Temple's bound with a proved gap for an 11-site piece of the triangular lattice in the Hubbard model

The sites, with one orbital each, lie on a triangular grid:

     1   2
   3       4   5
 6   7   8   9  10
          11

The 16 nearest-neighbour bonds are 1–2, 4–5, 6–7–8–9–10, 1–3, 2–4, 3–6, 3–7, 4–8, 4–9, 5–9, 5–10, 8–11 and 9–11. The Hamiltonian is H = −t Σ hᵢⱼ + U Σ nᵢ↑nᵢ↓, where hᵢⱼ = Σσ (c†ᵢσ cⱼσ + h.c.) hops along a bond. Here t = −1 and U = 0.5, so energies are in units of |t|.

With seven electrons and total spin 1/2, this finite lattice model has 29,040 multiplets, with energies E₀ ≤ E₁ ≤ …. We bound E₀ from both sides, using only products of the Hamiltonian with vectors.

Bounds are rounded outwards: lower ones (including Temple's ρ) down, and upper ones (the mean energies) up. Differences and percentages come from the printed numbers.

Temple's inequality says that a state with mean energy m and variance σ² gives E₀ ≥ m − σ²/(ρ − m), provided that m < ρ ≤ E₁. It follows from ⟨(H − E₀)(H − ρ)⟩ ≥ 0. A Ritz value for E₁ is an upper bound, so it can't serve as ρ. But the repulsion is positive, so no level Eⱼ falls as U grows, and at U = 0 all are known. The one-electron levels are −2.2316, −1.7410, −1.5278, −1.2676, −0.7351, −0.6342, 0.2354, 0.9712, 1.3209, 2.2450 and 3.3648. Listing their occupations from the lowest up, the free doublets begin:

level | occupations | energy
E₀ | 2221 | −12.2684
E₁ | 2212 | −12.0082
E₂ | 2122 | −11.7950
E₃ | 22201 | −11.7359
E₄ | 222001 | −11.6350
E₅–E₆ | 22111 | −11.4757

The free E₁ gives ρ = −12.009, but at U = 0.5 the best trial state has m = −11.718737, which is above it. So start from E₅ ≥ −11.476 and raise U in steps, with the start and the steps planned from the numerical low spectrum up to the final U. Eⱼ ≥ x means that at most j levels lie below x, so finding i of them in a window under x leaves at most j − i below the window, there and at all larger U. Residuals verify each value to 10⁻⁴ (0.5 s in all, without the planning).

U | known | eigenvalues found below that | conclusion
0.1 | E₅ ≥ −11.476 | −11.5162 | E₄ ≥ −11.517
0.15 | E₄ ≥ −11.517 | −11.5597 | E₃ ≥ −11.560
0.2 | E₃ ≥ −11.560 | −11.5725 | E₂ ≥ −11.573
0.35 | E₂ ≥ −11.573 | −11.5827 | E₁ ≥ −11.583

So ρ = −11.583 is valid at U = 0.5, whereas such a chain from E₂ or E₄ is estimated to end near −11.82 or −11.70. The trial states are Lanczos vectors grown from the free ground doublet, which has Σ⟨nᵢ↑nᵢ↓⟩ = 0.115 + 0.044 + 0.164 + 0.136 + 0.048 + 0.043 + 0.092 + 0.169 + 0.296 + 0.037 + 0.040 = 1.184, and so m ≈ −12.2684 + 0.5×1.184. The tridiagonal matrix begins with −11.68, −6.15, −5.40, −4.72, −1.69 on its diagonal and 0.40, 2.61, 3.21, 3.94 beside it. Lehmann's bound is Temple's for the vector of the same Krylov space that makes it highest. Widths are shares of the 0.0419 that m gains in all.

Lanczos steps | m ≥ E₀ | σ² | ρ − m | Temple | width | Lehmann | width
0 | −11.6768 | 0.158 | 0.0938 | −13.37 | 4041% | −13.37 | 4041%
1 | −11.705 | 0.0348 | 0.122 | −12.00 | 704% | −11.94 | 561%
2 | −11.7121 | 0.0138 | 0.1291 | −11.82 | 258% | −11.784 | 172%
3 | −11.7148 | 0.00861 | 0.1318 | −11.781 | 158% | −11.749 | 82%
4 | −11.716 | 0.00555 | 0.133 | −11.758 | 100% | −11.735 | 45%
6 | −11.7176 | 0.00316 | 0.1346 | −11.742 | 58% | −11.7246 | 17%
8 | −11.7182 | 0.00139 | 0.1352 | −11.729 | 26% | −11.7214 | 7.6%
10 | −11.71858 | 0.000487 | 0.13558 | −11.7222 | 8.6% | −11.7199 | 3.2%
12 | −11.71867 | 0.000166 | 0.13567 | −11.7199 | 2.9% | −11.71913 | 1.1%
15 | −11.718722 | 0.0000474 | 0.135722 | −11.71908 | 0.85% | −11.71884 | 0.28%
20 | −11.718737 | 0.0000067 | 0.135737 | −11.718787 | 0.12% | −11.718752 | 0.036%

Taking E₀ ≈ −11.718737, after two steps the upper bound is off by 0.0066 and Temple's by 0.10. The inequality allows the admixed states to sit at ρ, 0.136 above E₀, while their typical excitation energy σ²/(m − E₀) is 0.0138/0.0066 ≈ 2.1. The numerical E₁ ≈ −11.411 in place of ρ would narrow Temple's last bracket by a factor of 2.27. Temple's last bound is −11.718787, and Lehmann's best gives −11.718752 ≤ E₀ ≤ −11.718737. This doublet is nondegenerate, with the next at least 0.135737 higher.